Sturmian bounds for H₇⁶⁺ as a piece of the triangular lattice

Nuclei 1–7, each of charge 1, are fixed in the xy plane at (0,2), (1,1), (2,0), (2,2), (4,0), (5,1) and (7,1), with x in units of 0.25 and y in units of 0.25√3. An electron in ℝ³, at distances r₁, …, r₇ from them, has H = −½Δ − 1/r₁ − … − 1/r₇ in atomic units. We enclose its ground energy E.

Bounds are rounded outwards (lower ones down, upper ones up), and the ratios Mv/v up for E's lower bound and down for its upper one. Gaps and percentages of −E come from the printed bounds.

The point group is Cs, and no two sites are equivalent. The table gives the distances Rᵢⱼ, the potential of the other charges Zⱼ, and ⟨H⟩ (rounded up) in each nucleus's own 1s orbital. Distances, overlaps and matrices are shown rounded, but used unrounded.
site | to 1 | to 2 | to 3 | to 4 | to 5 | to 6 | to 7 | Σ Zⱼ/Rᵢⱼ | 1s energy
1 | 0 | 0.5 | 1 | 0.5 | 1.32 | 1.32 | 1.80 | 7.07 | −4.79
2 | 0.5 | 0 | 0.5 | 0.5 | 0.866 | 1 | 1.5 | 8.82 | −5.27
3 | 1 | 0.5 | 0 | 0.866 | 0.5 | 0.866 | 1.32 | 8.07 | −5.20
4 | 0.5 | 0.5 | 0.866 | 0 | 1 | 0.866 | 1.32 | 8.07 | −5.20
5 | 1.32 | 0.866 | 0.5 | 1 | 0 | 0.5 | 0.866 | 8.07 | −5.20
6 | 1.32 | 1 | 0.866 | 0.866 | 0.5 | 0 | 0.5 | 8.07 | −5.20
7 | 1.80 | 1.5 | 1.32 | 1.32 | 0.866 | 0.5 | 0 | 5.89 | −4.52
Site 2 gives E ≤ −5.27, and merging all 7 units of charge gives E ≥ −24.5.

In the inner product of −½Δ + k²/2, k/rᵢ = Σₙ Pᵢₙ/n, where Pᵢₙ projects on the n² Sturmians of shell n about site i (hydrogen orbitals, all with exponent k). So H ≥ −k²/2 exactly when K = Σ ZᵢPᵢₙ/n is at most k (Birman–Schwinger). Past shell N, replacing 1/n by 1/(N+1) raises K and gives a lower bound on E, while replacing it by 0 gives an upper bound. As Σₙ Pᵢₙ = 1, either leaves a finite matrix.

For N = 1, K ≤ 3.5 + ½Σ ZᵢPᵢ₁, and that sum's nonzero eigenvalues are those of Mᵢⱼ = S(Rᵢⱼ)Zⱼ, with the overlap S(R) = (1+kR)e^(−kR). For a positive v, the top one lies between the least and greatest (Mv)ᵢ/vᵢ (Collatz–Wielandt). At k = 4.5, S(0.5) = 0.343, S(0.866) = 0.099, S(1) = 0.061, S(1.32) = 0.018, S(1.5) = 0.0091 and S(1.80) = 0.0027. Here are M and a v:
M | 1 | 2 | 3 | 4 | 5 | 6 | 7 | v | Mv/v
1 | 1 | 0.343 | 0.061 | 0.343 | 0.018 | 0.018 | 0.003 | 8 | 1.961
2 | 0.343 | 1 | 0.343 | 0.343 | 0.099 | 0.061 | 0.009 | 11 | 1.925
3 | 0.061 | 0.343 | 1 | 0.099 | 0.343 | 0.099 | 0.018 | 9 | 1.963
4 | 0.343 | 0.343 | 0.099 | 1 | 0.061 | 0.099 | 0.018 | 9 | 1.963
5 | 0.018 | 0.099 | 0.343 | 0.061 | 1 | 0.343 | 0.099 | 8 | 1.959
6 | 0.018 | 0.061 | 0.099 | 0.099 | 0.343 | 1 | 0.343 | 7 | 1.960
7 | 0.003 | 0.009 | 0.018 | 0.018 | 0.099 | 0.343 | 1 | 4 | 1.910
So K ≤ 3.5 + 1.963/2 ≤ 4.5, and E ≥ −10.125.
For the upper bound, K ≥ Σ ZᵢPᵢ₁. At k = 2.9, S(0.5) = 0.575, S(0.866) = 0.285, S(1) = 0.215, S(1.32) = 0.104, S(1.5) = 0.069 and S(1.80) = 0.033. Here are M and a v:
M | 1 | 2 | 3 | 4 | 5 | 6 | 7 | v | Mv/v
1 | 1 | 0.575 | 0.215 | 0.575 | 0.104 | 0.104 | 0.033 | 14 | 2.908
2 | 0.575 | 1 | 0.575 | 0.575 | 0.285 | 0.215 | 0.069 | 18 | 2.967
3 | 0.215 | 0.575 | 1 | 0.285 | 0.575 | 0.285 | 0.104 | 17 | 2.900
4 | 0.575 | 0.575 | 0.285 | 1 | 0.215 | 0.285 | 0.104 | 16 | 2.992
5 | 0.104 | 0.285 | 0.575 | 0.215 | 1 | 0.575 | 0.285 | 16 | 2.936
6 | 0.104 | 0.215 | 0.285 | 0.285 | 0.575 | 1 | 0.575 | 15 | 2.939
7 | 0.033 | 0.069 | 0.104 | 0.104 | 0.285 | 0.575 | 1 | 9 | 3.037
So K reaches 2.900 ≥ 2.9, and E ≤ −4.205.

More shells, with k tuned, give these bounds in interval arithmetic. Only functions invariant under Cs are needed, as the ground state is positive.
N | functions | tail 7/(N+1) | lower | upper | gap/(−E) | time
1 | 7 | 7/2 | −10.1 | −4.2 | 74% | 0.1 s
2 | 28 | 7/3 | −8.35 | −6.55 | 23% | 70 ms
3 | 70 | 7/4 | −8.09 | −7.59 | 6.3% | 70 ms
4 | 140 | 7/5 | −8.04 | −7.87 | 2.1% | 0.1 s
6 | 392 | 1 | −8.007 | −7.973 | 0.43% | 0.3 s
8 | 840 | 7/9 | −8.002 | −7.989 | 0.16% | 1.3 s
10 | 1540 | 7/11 | −7.9999 | −7.9940 | 0.074% | 6.3 s
From N = 6 to 10 the gap falls like N^−3.4. The upper bound passes site 2's −5.27 by N = 2. An uncertified Ritz calculation in 337 Gaussians gives −7.9975.

A cut only misprices the weight beyond it. Here, uncertified, are the N = 10 trial state's weights ⟨Pᵢₙ⟩ in percent, the Gaussians' ⟨1/rᵢ⟩ = −∂E/∂Zᵢ, and the same derivative of the N = 2 lower bound.
site | n=1 | 2 | 3 | 4 | 5 | n>5 | ⟨1/rᵢ⟩ | at N=2
1 | 16.9 | 36.6 | 29.8 | 11.1 | 2.9 | 2.7 | 1.30 | 1.54
2 | 44.5 | 39.3 | 12.1 | 2.5 | 0.7 | 0.9 | 1.84 | 2.06
3 | 37.0 | 45.2 | 14.2 | 1.9 | 0.9 | 0.8 | 1.73 | 1.86
4 | 34.0 | 43.1 | 17.8 | 3.1 | 1.0 | 1.0 | 1.67 | 1.83
5 | 32.5 | 42.0 | 18.3 | 4.4 | 1.4 | 1.4 | 1.63 | 1.73
6 | 27.6 | 38.9 | 24.6 | 5.4 | 1.8 | 1.7 | 1.52 | 1.61
7 | 5.6 | 20.9 | 33.7 | 24.4 | 8.5 | 6.9 | 0.960 | 1.16
So ⟨−½Δ⟩ ≈ −7.997 + 1.30 + 1.84 + 1.73 + 1.67 + 1.63 + 1.52 + 0.960 ≈ 2.7. Cutting only some sites from 8 shells to 2 drops the lower bound from −8.002 to −8.136 for {7} (1.7% of −E), −8.057 for {1} (0.69%), −8.033 for {6} (0.39%), −8.027 for {5} (0.31%), −8.020 for {4} (0.23%), −8.016 for {2} (0.18%) and −8.015 for {3} (0.16%).

Taking one nucleus away, with the others fixed, releases its repulsion less the rise in E:
removed | N | new E | repulsion lost | net energy released
1 | 9 | [−6.8483, −6.8422] | [7.0665, 7.0666] | [5.908, 5.921]
2 | 9 | [−6.4039, −6.3970] | [8.8213, 8.8214] | [7.218, 7.232]
3 | 9 | [−6.4411, −6.4331] | [8.0653, 8.0654] | [6.498, 6.513]
4 | 9 | [−6.5210, −6.5136] | [8.0653, 8.0654] | [6.579, 6.593]
5 | 9 | [−6.5625, −6.5539] | [8.0653, 8.0654] | [6.619, 6.634]
6 | 9 | [−6.6512, −6.6427] | [8.0653, 8.0654] | [6.708, 6.723]
7 | 9 | [−7.1082, −7.1027] | [5.8879, 5.8880] | [4.990, 5.003]
Losing nucleus 2 provably releases most among these.